Hydrogen at the focus of a hard spheroid

Let r₁ and r₂ be the distances from z = −0.25 and z = 0.25 on the axis. An electron is kept to r₁ + r₂ < 1.5, with ψ = 0 on the boundary and H = −½∇² − 1/r₂, in atomic units. Enclose E, the lowest level with L_z = 0, in the 3D continuum.

Bounds are rounded outwards (lower ones down, upper ones up), as are the least and greatest ratios before they are added. Gaps come from the printed numbers.

Removing the wall gives E ≥ −1/2. The ball of radius 0.5 about the nucleus fits inside, so a local-energy bound in it gives E ≤ 14.75. The ball of radius 1 contains the cavity, so a local-energy bound in it gives E ≥ 2.3739.

With ξ, η = (r₁ ± r₂)/0.5 and ψ = f(ξ)g(η), 2r₁r₂(H − ε)ψ/ψ = α(ξ) + β(η), where
  αf = (1 − ξ²)f″ − 2ξf′ − (0.125εξ² + ½ξ)f,
  βg = (η² − 1)g″ + 2ηg′ + (0.125εη² − ½η)g.
For positive f and g that vanish at the wall, min α + min β ≥ 0 proves E ≥ ε, and max α + max β ≤ 0 proves E ≤ ε, since (H − ε)ψ/ψ then has one sign (Barta). Put ξ = 1 + 2t in f and η = 1 − 2t in g, with derivatives in t from now on. When a quotient's numerator and denominator are expanded in t^j(1 − t)^(n − j), it is a weighted mean of the ratios of their coefficients.

At ε = 6.2:
  αf = −(t + t²)f″ − (1 + 2t)f′ − (1.275 + 4.1t + 3.1t²)f, and a finite α needs f″(1) = −(3/2)f′(1),
  f = (1 − t)(12 − t − 4t² + t³) = 12 − 13t − 3t² + 5t³ − t⁴,
  α = (−2.3 + 3.075t − 4t² − 1.775t³ + 8.3t⁴ − 3.1t⁵)/(12 − t − 4t² + t³),
  with ratios −2.3/12 ≈ −0.1917, −8.425/59 ≈ −0.1428, −14.7/112 ≈ −0.1313, −18.325/103 ≈ −0.1779, −6.45/46 ≈ −0.1402, 0.2/8 ≈ 0.0250.
  βg = −(t − t²)g″ − (1 − 2t)g′ + (0.275 − 2.1t + 3.1t²)g,
  g = 24 + t − 12t² + t³ + t⁴,
  β = (5.6 − 0.125t − 12t² + 24.575t³ − 19.025t⁴ + t⁵ + 3.1t⁶)/(24 + t − 12t² + t³ + t⁴),
  with ratios 5.6/24 ≈ 0.2333, 33.475/145 ≈ 0.2309, 71.375/353 ≈ 0.2022, 87.325/443 ≈ 0.1971, 65.45/302 ≈ 0.2167, 21.65/106 ≈ 0.2042, 3.125/15 ≈ 0.2083.
Since −0.192 + 0.197 > 0, E ≥ 6.2.

At ε = 6.6:
  αf = −(t + t²)f″ − (1 + 2t)f′ − (1.325 + 4.3t + 3.3t²)f,
  f = (1 − t)(65 − 4t − 21t² + 3t³ + t⁴) = 65 − 69t − 17t² + 24t³ − 2t⁴ − t⁵,
  α = (−17.125 + 0.8t − 8.475t² + 4.525t³ + 25.075t⁴ − 14.2t⁵ − 3.3t⁶)/(65 − 4t − 21t² + 3t³ + t⁴),
  with ratios −17.125/65 ≈ −0.26346, −101.95/386 ≈ −0.26412, −261.35/934 ≈ −0.27982, −363.875/1179 ≈ −0.30863, −261.075/819 ≈ −0.31877, −83.125/297 ≈ −0.27988, −12.7/44 ≈ −0.28864.
  βg = −(t − t²)g″ − (1 − 2t)g′ + (0.325 − 2.3t + 3.3t²)g,
  g = 16 + t − 8t² + t⁴,
  β = (4.2 − 2.475t − 0.1t² + 5.7t³ − 6.075t⁴ − 2.3t⁵ + 3.3t⁶)/(16 + t − 8t² + t⁴),
  with ratios 4.2/16 ≈ 0.26250, 22.725/97 ≈ 0.23428, 50.525/237 ≈ 0.21319, 64.55/298 ≈ 0.21661, 48.675/203 ≈ 0.23978, 15.075/71 ≈ 0.21232, 2.25/10 ≈ 0.22500.
Since −0.2634 + 0.2625 < 0, E ≤ 6.6.

Polynomials fitted to flatten α and β do better, and are checked exactly. Numerical solutions guide the fits and each ε. The ranges are taken at ε ≈ E, and gaps are relative to the rise 6.92 above the free level. Degree 2 gave no enclosure.
degree | range of α | range of β | lower | upper | relative gap | seconds
3 | 0.63 | 0.021 | 5.0 | 8.5 | 0.51 | 0.2
4 | 0.039 | 0.0024 | 6.30 | 6.49 | 0.027 | 0.2
6 | 2.6e-4 | 1.7e-5 | 6.4168 | 6.4180 | 1.7e-4 | 0.1
8 | 9.1e-7 | 6.1e-8 | 6.4173593 | 6.4173635 | 6.1e-7 | 0.2
11 | 2.1e-10 | 3.8e-12 | 6.41736149468 | 6.41736149557 | 1.3e-10 | 0.2
α and β approach the separation constants −0.2235 and 0.2235 (uncertified).

Varying the wall's ξ:
wall's ξ | lower | upper
2.4 | 12.02147 | 12.02148
3 | 6.41736 | 6.41737
3.8 | 3.17945 | 3.17946
4.6 | 1.67566 | 1.67567